A sum of squares for a Heisenberg magnet on a graph of eight sites and 13 bonds

Site i has spin sᵢ and spin vector Sᵢ (ħ = 1). Enclose the lowest eigenvalue E₀ of
  (a) H = S₁·S₂ + S₁·S₃ + S₂·S₄ + 3S₂·S₅ + S₂·S₆ + 3S₂·S₇ + S₃·S₄ + 3S₃·S₆ + S₃·S₇ + 3S₃·S₈ + S₅·S₆ + 4S₅·S₈ + S₇·S₈, with all spins 1/2
  (b) H = 5S₁·S₂ + 5S₁·S₃ + 5S₂·S₄ + 5S₂·S₅ + 4S₂·S₆ + 4S₂·S₇ + 5S₃·S₄ + 4S₃·S₆ + 4S₃·S₇ + 5S₃·S₈ + 3S₅·S₆ + 5S₅·S₈ + 3S₇·S₈, with all spins 1/2

Bounds are rounded outwards (lower ones down, upper ones up). Percentages come from the rounded numbers as printed.

(a) The aim is to write the energy as a constant plus squares A†A, whose means cannot be negative. Write [i j] for 4Sᵢ·Sⱼ. For spins ½, [i j]² = 3 − 2[i j] and [i j][j k] + [j k][i j] = 2[i k]. H is unchanged by the site permutations (1 4) and (2 3)(5 8)(6 7). Average the ground state over the group that these generate, and write ≃ between operators that then have equal means. Let K = 4H ≃ 4[1 2] + 6[2 5] + 2[2 6] + 6[2 7] + 2[5 6] + 4[5 8], and take
  A₁ = 13 + [1 3] + [3 4] + 3[3 6] + [3 7] + 2[3 8]
    A₁² = 217 + 24[1 3] + 24[3 4] + 60[3 6] + 24[3 7] + 44[3 8] + 2[1 4] + 6[1 6] + 2[1 7] + 4[1 8] + 6[4 6] + 2[4 7] + 4[4 8] + 6[6 7] + 12[6 8] + 4[7 8] ≃ 217 + 48[1 2] + 60[2 7] + 24[2 6] + 44[2 5] + 2[1 4] + 16[1 6] + 8[1 5] + 6[6 7] + 12[5 7] + 4[5 6]
  A₂ = [2 4] + 2[4 7]
    A₂² = 15 − 2[2 4] + 4[2 7] − 8[4 7] ≃ 15 − 2[1 2] + 4[2 7] − 8[1 6]
  A₃ = 7 + [2 5] + [5 6] + 2[5 8]
    A₃² = 67 + 12[2 5] + 12[5 6] + 20[5 8] + 2[2 6] + 4[2 8] + 4[6 8] ≃ 67 + 12[2 5] + 12[5 6] + 20[5 8] + 2[2 6] + 4[2 8] + 4[5 7]
  A₄ = [2 7] + 3[3 7] + 6[5 7] + 3[6 7] + 3[7 8]
    A₄² = 192 − 2[2 7] + 6[2 3] + 12[2 5] + 6[2 6] + 6[2 8] − 18[3 7] + 36[3 5] + 18[3 6] + 18[3 8] − 72[5 7] + 36[5 6] + 36[5 8] − 18[6 7] + 18[6 8] − 18[7 8] ≃ 192 + 16[2 7] + 6[2 3] + 30[2 5] − 12[2 6] + 42[2 8] − 54[5 7] + 18[5 6] + 36[5 8] − 18[6 7]
  A₅ = 2[2 3] + 8[3 5] + 3[3 8]
    A₅² = 231 − 8[2 3] + 32[2 5] + 12[2 8] − 128[3 5] + 48[5 8] − 18[3 8] ≃ 231 − 8[2 3] + 14[2 5] − 116[2 8] + 48[5 8]
Let W = 7A₁² + 7A₂² + 8A₃² + 2A₄² + A₅², and compare it with the energy term by term:
operator | coefficient in W | in 80K
[1 2] | 7·48 + 7·(−2) = 322 | 320
[2 5] | 7·44 + 8·12 + 2·30 + 14 = 478 | 480
[2 6] | 7·24 + 8·2 + 2·(−12) = 160 | 160
[2 7] | 7·60 + 7·4 + 2·16 = 480 | 480
[5 6] | 7·4 + 8·12 + 2·18 = 160 | 160
[5 8] | 8·20 + 2·36 + 48 = 280 | 320
[1 4] | 7·2 = 14 | 0
[1 6] | 7·16 + 7·(−8) = 56 | 0
[1 5] | 7·8 = 56 | 0
[6 7] | 7·6 + 2·(−18) = 6 | 0
[5 7] | 7·12 + 8·4 + 2·(−54) = 8 | 0
[2 8] | 8·4 + 2·42 − 116 = 0 | 0
[2 3] | 2·6 − 8 = 4 | 0
1 | 7·217 + 7·15 + 8·67 + 2·192 + 231 = 2775 | 0
So 80K ≃ W − 2775 − 2[1 2] + 2[2 5] + 40[5 8] − 14[1 4] − 56[1 6] − 56[1 5] − 6[6 7] − 8[5 7] − 4[2 3]. As ⟨W⟩ ≥ 0 and each bracket is −3 or 1, 4E₀ ≥ (−2775 − 2 − 6 − 120 − 14 − 56 − 56 − 6 − 8 − 4)/80 = −38.0875.

For an upper bound, take 2a + b + c, where a = (1,4)(2,7)(3,6)(5,8), b = (1,4)(2,5)(3,6)(7,8), c = (1,4)(2,7)(3,8)(5,6) are products of singlets (↑↓ − ↓↑)/√2. Between two of them, Sᵢ·Sⱼ is −3/4 or 3/4 times the overlap if their bonds link i to j in an odd or even number of steps, and otherwise 0. So
  ⟨a|H|a⟩ = (3/4)(−3 − 3 − 4) = −15/2
  ⟨a|b⟩ = 1/2, ⟨a|H|b⟩ = (3/8)(−3 − 3 − 3 − 4 − 1) = −21/4
  ⟨a|c⟩ = 1/2, ⟨a|H|c⟩ = (3/8)(−3 − 3 − 3 − 1 − 4) = −21/4
  ⟨b|H|b⟩ = (3/4)(−3 − 3 − 1) = −21/4
  ⟨b|c⟩ = 1/4, ⟨b|H|c⟩ = (3/16)(−3 + 1 − 3 − 3 + 1 − 3 − 1 − 4 − 1) = −3
  ⟨c|H|c⟩ = (3/4)(−3 − 3 − 1) = −21/4
and ⟨H⟩ = [4·(−15/2) + 4·(−21/4) + 4·(−21/4) − 21/4 + 2·(−3) − 21/4]/[4 + 4·(1/2) + 4·(1/2) + 1 + 2·(1/4) + 1] = −59/7 ≤ −8.4285.

Hence −9.5219 ≤ E₀ ≤ −8.4285, a gap of 13% of the trial energy's depth below the spectrum's mean (at 0). Numerically (uncertified) E₀ ≈ −8.7983, so the lower bound has 66% of the slack.

(b) Average as before. Let K = 4H ≃ 20[1 2] + 10[2 5] + 8[2 6] + 8[2 7] + 6[5 6] + 5[5 8], and take
  A₁ = 8 + 2[1 3] + [3 4] + [3 6] + [3 7] + [3 8]
    A₁² = 88 + 24[1 3] + 14[3 4] + 14[3 6] + 14[3 7] + 14[3 8] + 4[1 4] + 4[1 6] + 4[1 7] + 4[1 8] + 2[4 6] + 2[4 7] + 2[4 8] + 2[6 7] + 2[6 8] + 2[7 8] ≃ 88 + 38[1 2] + 14[2 7] + 14[2 6] + 14[2 5] + 4[1 4] + 12[1 6] + 6[1 5] + 2[6 7] + 2[5 7] + 2[5 6]
  A₂ = 9 + [3 8] + 3[5 8] − [6 8] + 2[7 8]
    A₂² = 126 + 16[3 8] + 36[5 8] − 20[6 8] + 28[7 8] + 6[3 5] − 2[3 6] + 4[3 7] − 6[5 6] + 12[5 7] − 4[6 7] ≃ 126 + 16[2 5] + 36[5 8] − 8[5 7] + 22[5 6] + 6[2 8] − 2[2 7] + 4[2 6] − 4[6 7]
  A₃ = 7 − 3[4 5] − 6[4 6] + 3[5 6]
    A₃² = 211 − 96[4 5] − 174[4 6] + 60[5 6] ≃ 211 − 96[1 5] − 174[1 6] + 60[5 6]
Let W = 16A₁² + 4A₂² + A₃²:
operator | in W | in 30K
[1 2] | 16·38 = 608 | 600
[2 5] | 16·14 + 4·16 = 288 | 300
[2 6] | 16·14 + 4·4 = 240 | 240
[2 7] | 16·14 + 4·(−2) = 216 | 240
[5 6] | 16·2 + 4·22 + 60 = 180 | 180
[5 8] | 4·36 = 144 | 150
[1 4] | 16·4 = 64 | 0
[1 6] | 16·12 − 174 = 18 | 0
[1 5] | 16·6 − 96 = 0 | 0
[6 7] | 16·2 + 4·(−4) = 16 | 0
[5 7] | 16·2 + 4·(−8) = 0 | 0
[2 8] | 4·6 = 24 | 0
1 | 16·88 + 4·126 + 211 = 2123 | 0
So 30K ≃ W − 2123 − 8[1 2] + 12[2 5] + 24[2 7] + 6[5 8] − 64[1 4] − 18[1 6] − 16[6 7] − 24[2 8]. Thus 4E₀ ≥ (−2123 − 8 − 36 − 72 − 18 − 64 − 18 − 16 − 24)/30 = −793/10 = −79.3.

For an upper bound, take the state with
  S₁ + S₄ + S₆ + S₇ (spin 2) and S₂ + S₃ (spin 1) coupled to spin 1 up, with scalar product −3 and ⟨S₁ᶻ⟩ = ⟨S₄ᶻ⟩ = ⟨S₆ᶻ⟩ = ⟨S₇ᶻ⟩ = 3/8, ⟨S₂ᶻ⟩ = ⟨S₃ᶻ⟩ = −1/4
  the singlet S₅·S₈ = −3/4
In a group of sites at its largest spin p, Sᵢ acts as sᵢ/p times the group's spin, and an inner bond gives sᵢsⱼ. The moments follow from a rule: if spins p and q are coupled to total spin S with Sᶻ = S, the first has the mean z component [S(S+1) + p(p+1) − q(q+1)]/(2S + 2). A bond between separate factors of the state gives ⟨Sᵢᶻ⟩⟨Sⱼᶻ⟩. This gives ⟨H⟩ = 5·(−3/8) + 5·(−3/8) + 5·(−3/8) + 4·(−3/8) + 4·(−3/8) + 5·(−3/8) + 4·(−3/8) + 4·(−3/8) + 5·(−3/4) = −69/4 = −17.25.

Hence −19.825 ≤ E₀ ≤ −17.25, a gap of 15% of the trial energy's depth below the spectrum's mean (at 0). Numerically E₀ ≈ −18.0106, so the lower bound has 70% of the slack.